Two protons and four neutrons in the 0f7/2 shell with an attraction in J = 2 pairs alone: bounds on the lowest T = 1 level

Two protons and four neutrons occupy one j = 7/2 orbit, a finite basis of 16 states. In MeV,
H = −n₂,
where n_J counts the pairs of angular momentum J = 0, …, 7 (isospin 1 for even J, 0 for odd). The lowest level thus has as many J = 2 pairs as its quantum numbers permit. Bound E, the lowest of the 124 levels with isospin T = 1 and any total spin I.

Bounds are rounded outwards (lower ones down, upper ones up). Gaps and percentages come from the printed numbers.

⟨H⟩ depends only on the mean n_J ≥ 0, so minimizing it under any conditions that every state obeys bounds E from below. There are 6·5/2 = 15 pairs, so E ≥ 15·(−1) = −15. Written as a sum over pairs, T² fixes Y = n₀ + n₂ + n₄ + n₆ at T(T + 1)/2 + 3·6·4/8 = 10. These sum rules give −10.00, at n₁ = 5 and n₂ = 10.

The square of the rank-k multipole operator (k = 1, …, 7) can't be negative. Recoupled into pairs, it is G_k = 6 + 2 Σ R_k(J) n_J ≥ 0, with R_k(J) = −8(−1)^J{7/2 7/2 J; 7/2 7/2 k} (a 6j symbol). The isovector one (k ≥ 1) is G′_k = 18 + 2 (Σ_(J even) − 3 Σ_(J odd)) R_k(J) n_J ≥ 0. The SO(5) quasi-spin Casimir gives n₀ = [(6 − v)(16 − v)/4 + t(t + 1) − 2]/8 at seniority v and reduced isospin t. State counting allows (v, t) = (0, 0), (2, 1), (4, 2), (4, 1), (4, 0) and (6, 1), with n₀ = 11/4, 7/4, 5/4, 3/4, 1/2 and 0, so n₀ ≤ 11/4.

Of these 15 inequalities the minimum violates four. Each step imposes the violated one that raises the bound most. Bounds come from the unrounded minima.
1. G₁ = 6 − (126 n₀ + 118 n₁ + 102 n₂ + 78 n₃ + 46 n₄ + 6 n₅ − 42 n₆ − 98 n₇)/63 is −176/9 there. Imposing G₁ ≥ 0 gives E ≥ −8.95, at n₂ = 161/18, n₆ = 19/18 and n₇ = 5. In its place, G₃ (which was −1.1) would give no gain, G₆ (which was −4.0) would give no gain and G′₇ (which was −15) would give no gain.
2. G′₁ = 18 − (126 n₀ − 354 n₁ + 102 n₂ − 234 n₃ + 46 n₄ − 18 n₅ − 42 n₆ + 294 n₇)/63 is −172/9 there. Imposing G′₁ ≥ 0 gives E ≥ −6.86, at n₁ ≈ 1.39, n₂ = 329/48, n₆ = 151/48 and n₇ ≈ 3.61. In its place, G₇ (which was −2.4) would give −7.75.
Now all 15 hold. The linear program's multipliers give a certificate, in which no term after the first is negative in this sector. Using Σ n_J = 15,
H = −329/48 + (7/6) n₀ + (11/18) n₄ + (21/64) G₁ + (7/64) G′₁ − (7/24) (Y − 10) ≥ −329/48.
Leaving out one group at a time, the linear program falls to −10.00 without the odd-rank G_k and to −7.75 without the G′_k, and can spare seniority or the even-rank G_k.

Trial states in this sector bound E from above. The one of seniority 0, with n_J ≈ 2.75, 0.42, 1.34, 0.97, 2.42, 1.53, 3.49, 2.08, gives E ≤ −1.34. The best T = 1 vector in 166 determinants (10 ms), with n_J ≈ 0.04, 0.32, 4.56, 0.90, 1.45, 1.84, 3.96, 1.94, gives E ≤ −4.55. The best vector's excess of 2.31 MeV over −6.86 comes from the certificate's terms (multiplier times value in the unrounded state), led by (7/64)·8.71 for G′₁ (41%), (11/18)·1.45 for n₄ (38%) and (21/64)·1.27 for G₁ (18%).

For O of the form a†a†a† (T1) or a†a†a (T2), the three-body terms of O†O + OO† ≥ 0 cancel, which leaves 37 matrix conditions on the n_J, of size ≤ 8. Step 2 violates 18, above all T2 at rank 9/2 and isospin 1/2. That one implies 80 n₀ + 27 n₁ − 27 n₂ + 152 n₃ + 4 n₄ + 74 n₅ + 18 n₆ − 36 n₇ ≥ 0, where step 2 has −221, and this cut alone gains nothing. With all 37, a minimum (uncertified) has n_J ≈ 0.00, 0.63, 5.60, 0.78, 0.91, 1.22, 3.49, 2.36.
conditions | E ≥ | gap | time
sum rules | −10.00 | 197% | <1 ms
linear program | −6.86 | 84% | <1 ms
+ T1 | −6.86 | 84% | 10 ms
+ T2 | −5.60 | 38% | 40 ms
Gaps to the upper bound are shares of the 2.76 MeV of binding below −1.79, the mean energy of all T = 1 states. So −5.60 ≤ E ≤ −4.55 MeV, with the lower bound from the T2 row, whose own certificate isn't printed.

At fixed I, Σ J(J + 1) n_J is fixed too, and each spin gets its own two lower bounds and upper bound. Here are eight of them.
I | levels | linear program | + T1, T2 | E ≤
0 | 5 | −6.86 | −5.60 | −4.11
1 | 4 | −6.82 | −5.59 | −3.66
2 | 13 | −6.73 | −5.57 | −4.54
3 | 11 | −6.61 | −5.54 | −4.15
4 | 17 | −6.44 | −5.46 | −4.55
5 | 13 | −6.23 | −5.29 | −4.18
6 | 16 | −5.98 | −5.05 | −4.11
7 | 11 | −5.69 | −4.72 | −3.33
The lowest T = 1 level lies at or below −4.55. Run on all 15 possible spins, listed or not, the linear program leaves I ≤ 10 for it, the least bound among the rest being −4.11 at I = 11. Adding T1 and T2 leaves I ≤ 7, the least bound among the rest being −4.34 at I = 8.